A moment hierarchy for Fe₂₄ as a tube of 8 stacked triangles

All 24 sites are Fe³⁺ (s = 5/2). H = Σ J Sᵢ·Sⱼ over 45 bonds (model values, cm⁻¹):
J = 20 on 4–7, 5–8, 6–9, 7–10, 8–11, 9–12, 13–16, 14–17, 15–18, 16–19, 17–20, 18–21
J = 10 on 1–2, 1–3, 1–4, 2–3, 2–5, 3–6, 4–5, 4–6, 5–6, 7–8, 7–9, 8–9, 10–11, 10–12, 10–13, 11–12, 11–14, 12–15, 13–14, 13–15, 14–15, 16–17, 16–18, 17–18, 19–20, 19–21, 19–22, 20–21, 20–23, 21–24, 22–23, 22–24, 23–24
It has 4.7×10¹⁸ states and 12 site symmetries. Enclose its ground-state energy E₀.

Bounds are rounded outwards (lower ones down, upper ones up). Gaps and percentages come from the printed bounds.

Luttinger–Tisza. As a matrix, J + diag(μ) ⪰ 0 for μ = 20 on {1,2,3,22,23,24}, 40 on {4,5,6,10…15,19,20,21} and 50 on {7,8,9,16,17,18}. Then H + ½Σ μSᵢ² is a sum of squares, and E₀ ≥ −½Σ μ s(s+1) = −½(6×20×8.75 + 12×40×8.75 + 6×50×8.75) ≥ −3937.5. With s² instead, unentangled states have ⟨H⟩ ≥ −2812.5.

Or split H into solvable pieces and their symmetry images, and add up the minima. S(A) sums the spins on the sites A:
  5 S(1,2,3)² ≥ 5×(1/2)×(3/2) = 3.75; likewise S(22,23,24)²
  10 S₄·S(1,7) ≥ −10×(5/2)×(5 + 1) = −150; likewise S₅·S(2,8), S₆·S(3,9), S₁₉·S(16,22), S₂₀·S(17,23) and S₂₁·S(18,24)
  5 S(4,5,6)² ≥ 5×(1/2)×(3/2) = 3.75; likewise S(19,20,21)²
  10 S₇·S(4,10) ≥ −10×(5/2)×(5 + 1) = −150; likewise S₈·S(5,11), S₉·S(6,12), S₁₆·S(13,19), S₁₇·S(14,20) and S₁₈·S(15,21)
  5 S(7,8,9)² ≥ 5×(1/2)×(3/2) = 3.75; likewise S(16,17,18)²
  5 S₁₀·S(7,13) ≥ −5×(5/2)×(5 + 1) = −75; likewise S₁₁·S(8,14), S₁₂·S(9,15), S₁₃·S(10,16), S₁₄·S(11,17) and S₁₅·S(12,18)
  5 S(10,11,12)² ≥ 5×(1/2)×(3/2) = 3.75; likewise S(13,14,15)²
  5 S₇·S₁₀ ≥ −5×(5/2)×(5/2 + 1) = −43.75; likewise S₈·S₁₁, S₉·S₁₂, S₁₃·S₁₆, S₁₄·S₁₇ and S₁₅·S₁₈
Pairs in several pieces get their full J: 2×10 = 20 on 4–7; 10 + 2×5 = 20 on 7–10; 2×5 = 10 on 10–13 (and pairs equivalent by symmetry). Subtract the squares' s(s+1) terms, 120×8.75 = 1050. So E₀ ≥ 2×3.75 − 6×150 + 2×3.75 − 6×150 + 2×3.75 − 6×75 + 2×3.75 − 6×43.75 − 1050 = −3532.5. Luttinger–Tisza's optimum would make 10 S₄·S(1,7) ≈ −175, below its minimum.

Matrix-product states of spin 0 keeping 10, 30, 100 and 300 multiplets (86 s) certify E₀ ≤ −3012.4, −3120.3, −3139.1 and −3140.8. From below, minimize ⟨H⟩ over moments that obey ⟨O†O⟩ ≥ 0 for O in a growing span of operators, and two commutator conditions that any ground state meets. Quadratics are Sᵢ·Sⱼ, Sᵢ×Sⱼ and the symmetric traceless tensors SᵢᵃSⱼᵇ (also with i = j). Gaps are relative to the best trial energy, −3140.8:
  the identity and the 24 spins, which is Luttinger–Tisza with the best μ (36 moments, <0.1 s): E₀ ≥ −3937.5, gap 25%
  + quadratics on the 45 bonds (469 moments, 0.3 s): E₀ ≥ −3199.6, gap 1.9%
  + quadratics on 105 pairs within distance 2 (1427 moments, 2 s): E₀ ≥ −3191.0, gap 1.6%
  + ⟨[H, Sᵢ·Sⱼ×Sₖ]⟩ = 0 on connected sites (1427 moments, 3 s): E₀ ≥ −3190.9, gap 1.6%
  + ⟨[O†, [H, O]]⟩ ≥ 0 on bonds (1427 moments, 3 s): no gain at this precision
So −132.96 ≤ E₀/24 ≤ −130.86. Entanglement gains at least −2812.5 + 3140.8 = 328.3 cm⁻¹, and the enclosure's width, 50.1, is 15% of that.

The quadratics gain 746.5 in reaching −3191.0. That bound falls to −3246.3 (7% of the gain lost) without Sᵢ·Sⱼ, falls to −3783.1 (79% of the gain lost) without Sᵢ×Sⱼ and barely changes without the tensors.

Uncertified mean ⟨Sᵢ·Sⱼ⟩ in the last relaxation (trial state in brackets), for 78 of the 276 pairs:
  distance 1: −3.91 (−3.77) on 6 pairs like 1–2, −7.00 (−6.91) on 6 pairs like 1–4, −3.45 (−3.32) on 6 pairs like 4–5, −7.15 (−7.13) on 6 pairs like 4–7, −3.31 (−3.18) on 6 pairs like 7–8, −7.23 (−7.17) on 6 pairs like 7–10, −3.49 (−3.35) on 6 pairs like 10–11
  distance 2: 3.12 (3.03) on 12 pairs like 1–5
  distance 3: −2.91 (−2.87) on 12 pairs like 1–8
  distance 4: 2.91 (2.78) on 12 pairs like 1–11
The pieces' gap of 12% arises as the trial state's unrounded correlations give 5 S(1,2,3)² ≈ 18 against 3.75, 10 S₄·S(1,7) ≈ −140.4 against −150, 5 S(4,5,6)² ≈ 32 against 3.75, 10 S₇·S(4,10) ≈ −143.0 against −150, 5 S(7,8,9)² ≈ 36 against 3.75, 5 S₁₀·S(7,13) ≈ −68.0 against −75, 5 S(10,11,12)² ≈ 31 against 3.75 and 5 S₇·S₁₀ ≈ −35.8 against −43.75.

With ⟨H⟩ at most the trial energy, quadratics and commutators certify that in any ground state ⟨Sᵢ·Sⱼ⟩, averaged over the 6 pairs like 7–8, is in [−3.52, −2.62], out of [−8.75, 6.25]. Likewise S(S+1) ≤ 37.2, so the total spin is at most 5.